Ising model on the three-layer fcc(100) film, with J₁, J₁′, J₁″ and J₂″

The infinite three-layer fcc(100) film consists of the integer points (x, y, z) with x + y + z even and z = 0, 2 (type A) or 1 (type B), with metric R² = x² + y² + z². Each site has a spin σ = ±1, and H = Σ J σᵢσⱼ, counting each pair once, with couplings labelled by symmetry class.

class | R² | example | pairs per site
1 | 2 | (0,0,0) to (1,0,1), A–B | 8/3
1′ | 2 | (0,0,0) to (1,1,0), A–A | 4/3
1″ | 2 | (1,0,1) to (0,1,1), B–B | 2/3
2″ | 4 | (0,0,0) to (0,0,2), A–A, Δz = ±2 | 1/3

Bound the ground-state energy per site, E₀, for (J₁, J₁′, J₁″, J₂″) = (−10, 9, 1, 7), (−3, 1, −1, 1), (3, 1, 1, −1) and (−5, 4, 4, −1).

With spatial averages C = ⟨σᵢσⱼ⟩, the energy per site is E = (8/3)J₁C₁ + (4/3)J₁′C₁′ + (2/3)J₁″C₁″ + (1/3)J₂″C₂″. An inequality that holds in every state of a small cluster can be averaged over all the cluster's symmetry images. That makes it a linear constraint on these moments in any configuration, periodic or not. Below, a, b, c, … are the values on a cluster's sites, in order, and brackets give the classes of their pairs. Each step adds a constraint that the last optimum violates, and minimizes E again. The steps were picked from a wider search, with the final certificate known.

For (−10, 9, 1, 7), E = −(80/3)C₁ + 12C₁′ + (2/3)C₁″ + (7/3)C₂″. Term by term, E ≥ −125/3 at the moments (C₁, C₁′, C₁″, C₂″) = (1, −1, −1, −1).
On the equilateral triangle a (0,0,0), b (1,1,0), c (1,0,1) [ac, bc in class 1; ab in 1′], ⟨(a+b−c)²⟩ = 3 − 4C₁ + 2C₁′ ≥ 1, as the sum is odd, so L₁ = 1 − 2C₁ + C₁′ ≥ 0. It was −2 at the last optimum; now linear programming gives E ≥ −53/3 at (1, 1, −1, −1).
On the right triangle a (0,0,0), b (1,0,1), c (0,0,2) [ab, bc in 1; ac in 2″], (a−b+c)² ≥ 1 gives L₂ = 1 − 2C₁ + C₂″ ≥ 0. It was −2; now E ≥ −15 at (0, −1, −1, −1).
The certificate is E + 15 = 12L₁ + (4/3)L₂ + (2/3)(1 + C₁″) + (1 + C₂″), in which no term is negative. From above, a search of periodic cells suggests σ = −1 only where 2x + z ≡ 0, 1 mod 4 (6-site cell). Per cell 8 of 16, 8 of 8, 4 of 4 and 2 of 2 pairs are antiparallel, which matches the optimum, so E₀ = −15.
Relative to the ordering energy (a uniformly random configuration’s energy minus this one’s), 15, the gap went 178%, 18%, 0, and dropping one constraint reopens it to 147% (L₁) or 18% (L₂). For general couplings the multipliers are 4J₁′/3 on L₁, (−4J₁ − 4J₁′)/3 on L₂, 2J₁″/3 on (1 + C₁″) and (4J₁ + 4J₁′ + J₂″)/3 on (1 + C₂″). Varying J₂″ alone, the proof holds for J₂″ ≥ 4.

For (−3, 1, −1, 1), E = −8C₁ + (4/3)C₁′ − (2/3)C₁″ + (1/3)C₂″. With L₁ and L₂, E ≥ −7 at (1, 1, 1, 1).
The certificate is E + 7 = (4/3)L₁ + (1/3)L₂ + (14/3)(1 − C₁) + (2/3)(1 − C₁″). Take σ = +1 everywhere. Per cell 0 of 8, 0 of 4, 0 of 2 and 0 of 1 pairs are antiparallel, which matches the optimum, so E₀ = −7.
Relative to the ordering energy, 7, dropping one constraint reopens the gap to 38% (L₁) or 9.5% (L₂). As C₁′ = 1 + L₁ − 2(1 − C₁), and C₁′ ≤ 1 always, any configuration within ε of E₀ has 1 − (3/7)ε ≤ C₁′ ≤ 1.

For (3, 1, 1, −1), E = 8C₁ + (4/3)C₁′ + (2/3)C₁″ − (1/3)C₂″. With L₁ and L₂, E ≥ −31/3 at (−1, −1, −1, 1).
On the sites of L₁, (a+b+c)² ≥ 1 gives L₃ = 1 + 2C₁ + C₁′ ≥ 0. It was −2; now E ≥ −23/3 at (−1, 1, −1, 1).
On (0,0,0), (1,0,1), (0,1,1) [ab, ac in 1; bc in 1″], (a+b+c)² ≥ 1 gives L₄ = 1 + 2C₁ + C₁″ ≥ 0. It was −2; now E ≥ −19/3 at (−1, 1, 1, 1).
The certificate is E + 19/3 = (4/3)L₃ + (2/3)L₄ + 4(1 + C₁) + (1/3)(1 − C₂″). Take σ = −1 on type A and σ = +1 on type B. Per cell 8 of 8, 0 of 4, 0 of 2 and 0 of 1 pairs are antiparallel, which matches the optimum, so E₀ = −19/3.
Relative to the ordering energy, 19/3, the gap went 63%, 21%, 0, and dropping one constraint reopens it to 42% (L₃) or 21% (L₄). As C₁′ = 1 + L₃ − 2(1 + C₁), and C₁′ ≤ 1 always, any configuration within ε of E₀ has 1 − (1/2)ε ≤ C₁′ ≤ 1.

For (−5, 4, 4, −1), E = −(40/3)C₁ + (16/3)C₁′ + (8/3)C₁″ − (1/3)C₂″. With L₁ to L₄, E ≥ −11 at (1, 1, −1, 1).
On the sites of L₄, (b+c−a)² ≥ 1 gives L₅ = 1 − 2C₁ + C₁″ ≥ 0. It was −2; now E ≥ −25/3 at (0, −1, −1, 1).
The certificate is E + 25/3 = (16/3)L₁ + (4/3)L₅ + (4/3)(1 + C₁″) + (1/3)(1 − C₂″). Take σ = −1 only where x ≡ 0 mod 2 (6-site cell). Per cell 8 of 16, 8 of 8, 4 of 4 and 0 of 2 pairs are antiparallel, which matches the optimum, so E₀ = −25/3.
Relative to the ordering energy, 25/3, the gap went 32%, 0, and dropping one constraint reopens it to 96% (L₁) or 32% (L₅). The simpler choice of σ = +1 everywhere has moments (1, 1, 1, 1), so the certificate's nonzero term is 1 + C₁″ = 2, and it lies (4/3)·2 = 8/3 above the lower bound.

The searches whose results were kept took 0.6 s.